Ground-state bootstrap of three coupled Kerr oscillators with two-photon driving

Bosonic modes a, b and c have, with no cut-off on the number of quanta,
  H = a†²a² − a†a − 0.5(a†² + a²) + b†²b² − b†b − 0.5(b†² + b²) + c†²c² − c†c − 0.5(c†² + c²) + (a†b + b†a) + (a†c + c†a).
Bound its lowest eigenvalue E₀ on both sides.

Bounds, including derived ones, are rounded outwards (lower ones down, upper ones up). Widths and growth factors come from the printed numbers.

Means are taken in a ground state, averaged over (a, b, c) → (−a, −b, −c), (b, c) → (c, b) and complex conjugation, so they are real. The equations of motion are
  [a, H] = 2a†a² − a† − a + b + c
  [b, H] = 2b†b² + a − b† − b
  [c, H] = 2c†c² + a − c† − c
Stationarity, ⟨[O, H]⟩ = 0, gives
  O = a²: 4⟨a†a³⟩ − 2⟨a†a⟩ + 2⟨ab⟩ + 2⟨ac⟩ − 1 = 0
  O = a†b: −2⟨a†b†a²⟩ + 2⟨b†²ab⟩ + ⟨a†a⟩ − ⟨b†b⟩ − ⟨c†b⟩ = 0
  O = ab: 2⟨a†a²b⟩ + 2⟨b†ab²⟩ + ⟨a²⟩ − 2⟨ab⟩ − 2⟨b†a⟩ + ⟨b²⟩ + ⟨bc⟩ = 0
  O = b²: 4⟨b†b³⟩ + 2⟨ab⟩ − 2⟨b†b⟩ − 1 = 0
  O = c²: 4⟨c†c³⟩ + 2⟨ac⟩ − 2⟨c†c⟩ − 1 = 0
No operator lowers the ground energy, so ⟨O†[H, O]⟩ ≥ 0:
  O = a: −2⟨a†²a²⟩ + ⟨a²⟩ + ⟨a†a⟩ − ⟨b†a⟩ − ⟨c†a⟩ ≥ 0
  O = a†: 2⟨a†²a²⟩ − ⟨a²⟩ + 3⟨a†a⟩ + ⟨b†a⟩ + ⟨c†a⟩ − 1 ≥ 0
  O = b: −2⟨b†²b²⟩ − ⟨b†a⟩ + ⟨b²⟩ + ⟨b†b⟩ ≥ 0
  O = b†: 2⟨b†²b²⟩ + ⟨b†a⟩ − ⟨b²⟩ + 3⟨b†b⟩ − 1 ≥ 0
  O = a†a: 2⟨a²⟩ − ⟨b†a⟩ − ⟨c†a⟩ ≥ 0
  O = a†b: 2⟨a†²b†a²b⟩ − 2⟨a†b†²ab²⟩ − ⟨a†b†a²⟩ − ⟨b†a²b⟩ + ⟨a†ab²⟩ + 4⟨a†b†ab⟩ + ⟨b†²ab⟩ + ⟨b†c†ab⟩ − 2⟨b†²b²⟩ − ⟨b†a⟩ + ⟨b²⟩ ≥ 0

By themselves, squares O†O with O above degree 2 add nothing, since their leading terms can't cancel. They count in the rows that impose both ⟨O†O⟩ ≥ 0 and ⟨O†[H, O]⟩ ≥ 0. The table has the least and greatest ⟨H⟩ that the constraints allow, for all O up to a degree, from exactly checked semidefinite duals. The width between them is relative to 0.996, the best upper bound's gain over the best coherent state, whose energy is about −8.449.

constraints | free moments | lower | upper | width | seconds
squares only | 46 | −9.585 | none | — | 0.08
both, degree 2 | 81 | −9.570 | −1.269 | 8.3 | 0.2
both, degree 3 | 272 | −9.470 | −5.629 | 3.9 | 9

A trial state with 18 oscillator states a mode gives E₀ ≤ −9.445. With constraints left out at degree 3, each bound's distance from the opposite end of the best interval, [−9.470, −9.445], grows by the factor in brackets:

restriction | lower | upper
O above degree 2 only annihilates | −9.546 (×4.0) | −1.403 (×2.1)
O above degree 2 has at most one creation operator | −9.510 (×2.6) | −2.257 (×1.9)
no O above degree 2 mixes modes | −9.545 (×4.0) | −2.207 (×1.9)
⟨O†[H, O]⟩ ≥ 0 only to degree 2, stationarity kept | −9.480 (×1.4) | −2.660 (×1.8)
⟨O†O⟩ only to degree 2 | −9.524 (×3.2) | −3.374 (×1.6)

With ⟨H⟩ at most the trial state's energy, the constraints bound other means, beside uncertified values.

mean of | certified at degree 3 | an optimum with squares only
a†a | [2.094, 2.131] | 2.13
b†b | [1.739, 1.772] | 1.77
a†²a² | [3.45, 3.59] | 3.51
a†² + a² | [3.39, 3.50] | 3.46
a†b + b†a | [−3.752, −3.675] | −3.74
a†b† + ab | [−3.53, −3.41] | −3.49
a†b†ab | [3.49, 3.63] | 3.60

The best coherent state, rounded to a = 1.4, b = −1.2 and c = −1.2, gives E₀ ≤ −8.411. The ratio ⟨a†²a²⟩/⟨a†a⟩² is in [0.759, 0.819], so the number distribution is narrower than Poisson's. The covariance of a†a and b†b is negative, in [−0.29, −0.01].